How low can the lattice energy of rigid-ion SrCaO₂ be, over all crystal structures?

Ions are modelled as classical hard spheres with central point charges: Sr²⁺ of radius 1.2 Å, Ca²⁺ of radius 1 Å and O²⁻ of radius 1.4 Å. Two ions that don't overlap have the energy Z_i Z_j/r, with r in Å, so the unit is e²/(4πε₀ Å), about 14.4 eV. The radii only define a model, which needn't reproduce a real compound. Bound E₀, the infimum of the Ewald energy per formula unit over all periodic arrangements with the composition SrCaO₂, at any density and with any cell.

Bounds are rounded outwards (lower ones down, upper ones up), and the separate crystals' energies up. Gaps come from the printed bounds, as does the final percentage saved, which is rounded up.

Onsager spreads each charge over its ion's surface. By Newton's theorem no pair energy changes, and the total with the self-energies Z²/(2R) is a nonnegative field energy. So E₀ ≥ −(4/1.2 + 4/1 + 8/1.4)/2 ≈ −(3.3333 + 4 + 5.7143)/2 ≥ −6.524. Shells of like sign may overlap, since that only lowers their repulsion. So the cations' shells can grow by δ if the anions' shrink by δ. The best δ solves 4/(1.2 + δ)² + 4/(1 + δ)² = 8/(1.4 − δ)², and δ = 0.16 gives E₀ ≥ −(4/1.36 + 4/1.16 + 8/1.24)/2 ≈ −(2.9412 + 3.4483 + 6.4516)/2 ≥ −6.421.

The contact distances are Sr–Sr 2.4, Sr–Ca 2.2, Sr–O 2.6, Ca–Ca 2, Ca–O 2.4, O–O 2.8, and the radius ratios are 0.86 and 0.71. Each structure type (or its antitype) below has its free parameters tuned within a range and is shrunk until ions touch. Only the nearest shells are listed.
type | O around Sr | O around Ca | touching, to 0.5% | volume (Å³) | E, at most
α-NaFeO₂ (c/a = 4.96) | 6 at 2.60, 2 at 4.19 | 6 at 2.40, 6 at 4.26 | Sr–O, Ca–O | 62.3 | −5.569
γ-LiFeO₂ (c/a = 1.93) | 6 at 2.60, 8 at 4.39 | 2 at 2.40, 4 at 2.60 | Sr–O, Ca–O | 67.5 | −5.457
chalcopyrite (c/a = 1.9) | 4 at 2.60, 4 at 4.61 | 4 at 2.40, 4 at 4.72 | Sr–O, Ca–O | 95.7 | −5.247
The first is R-3m (hexagonal axes) with a = 3.517 and c/a = 4.963, Sr at (0, 0, 0), Ca at (0, 0, 1/2), O at (0, 0, 0.24). Separate crystals, SrO (CsCl type, −2.7118) + CaO (rock salt type, −2.9126), give −5.624, which is lower.
The α-NaFeO₂ type lies 0.852 above the better smearing bound. No shells overlap in it, so all of that is field energy.

More generally, replace each pair energy by a smooth h_ij(r) that is no larger beyond contact. If the matrix of Fourier transforms ĥ_ij(k) is positive semidefinite, the sum of h over all pairs and self-pairs is a sum of squares over k, so E₀ ≥ −[h_SrSr(0) + h_CaCa(0) + 2h_OO(0)]/2. A semidefinite program takes h_ij as a Gaussian-smoothed pair energy plus a polynomial in r² times a Gaussian, and interval arithmetic verifies it. Its dual is the relaxed optimum, a set of neighbour shells (uncertified, and counted only above 0.02 neighbours) that no crystal need have. Gaps are relative to the best lattice energy found.
method | O touching Sr | O touching Ca | h_SrSr(0), h_CaCa(0), h_OO(0) | lower bound | gap | seconds (per Gaussian width)
ionic radii | – | – | 3.333, 4.000, 2.857 | −6.524 | 16% | –
shifted radii | – | – | 2.941, 3.448, 3.226 | −6.421 | 14% | –
degree 3 | 6.87 | 9.05 | 2.67847, 3.13392, 2.91284 | −5.820 | 3.5% | 0.4
degree 7 | 6.83 | 8.02 | 2.637, 3.088, 2.874 | −5.737 | 2.0% | 0.5
degree 15 | 6.79 | 7.88 | 2.631, 3.084, 2.871 | −5.729 | 1.9% | 1.1
degree 23 | 6.79 | 7.88 | 2.631, 3.084, 2.871 | −5.729 | 1.9% | 2.9
So −5.729 ≤ E₀ ≤ −5.624.

nearest shells | relaxed optimum | α-NaFeO₂ type
Sr around Sr | 1.62 at 3.53, 8.7 at 4.99 | 6 at 3.52, 6 at 6.09
Ca around Sr | 7.22 at 3.27, 4.49 at 4.76 | 6 at 3.55, 6 at 4.99
O around Sr | 6.79 at 2.60, 19.6 at 4.90 | 6 at 2.60, 2 at 4.19
Ca around Ca | 4.17 at 3.00, 10.2 at 4.53 | 6 at 3.52, 6 at 6.09
O around Ca | 7.88 at 2.40, 22.6 at 4.66 | 6 at 2.40, 6 at 4.26
O around O | 10.3 at 3.23, 13.2 at 4.74 | 3 at 3.27, 6 at 3.52
Without the hard cores between like charges, the gap grows by less than a hundredth of itself.

So forming SrCaO₂ from the separate crystals above can save at most 1.9% of their lattice energy.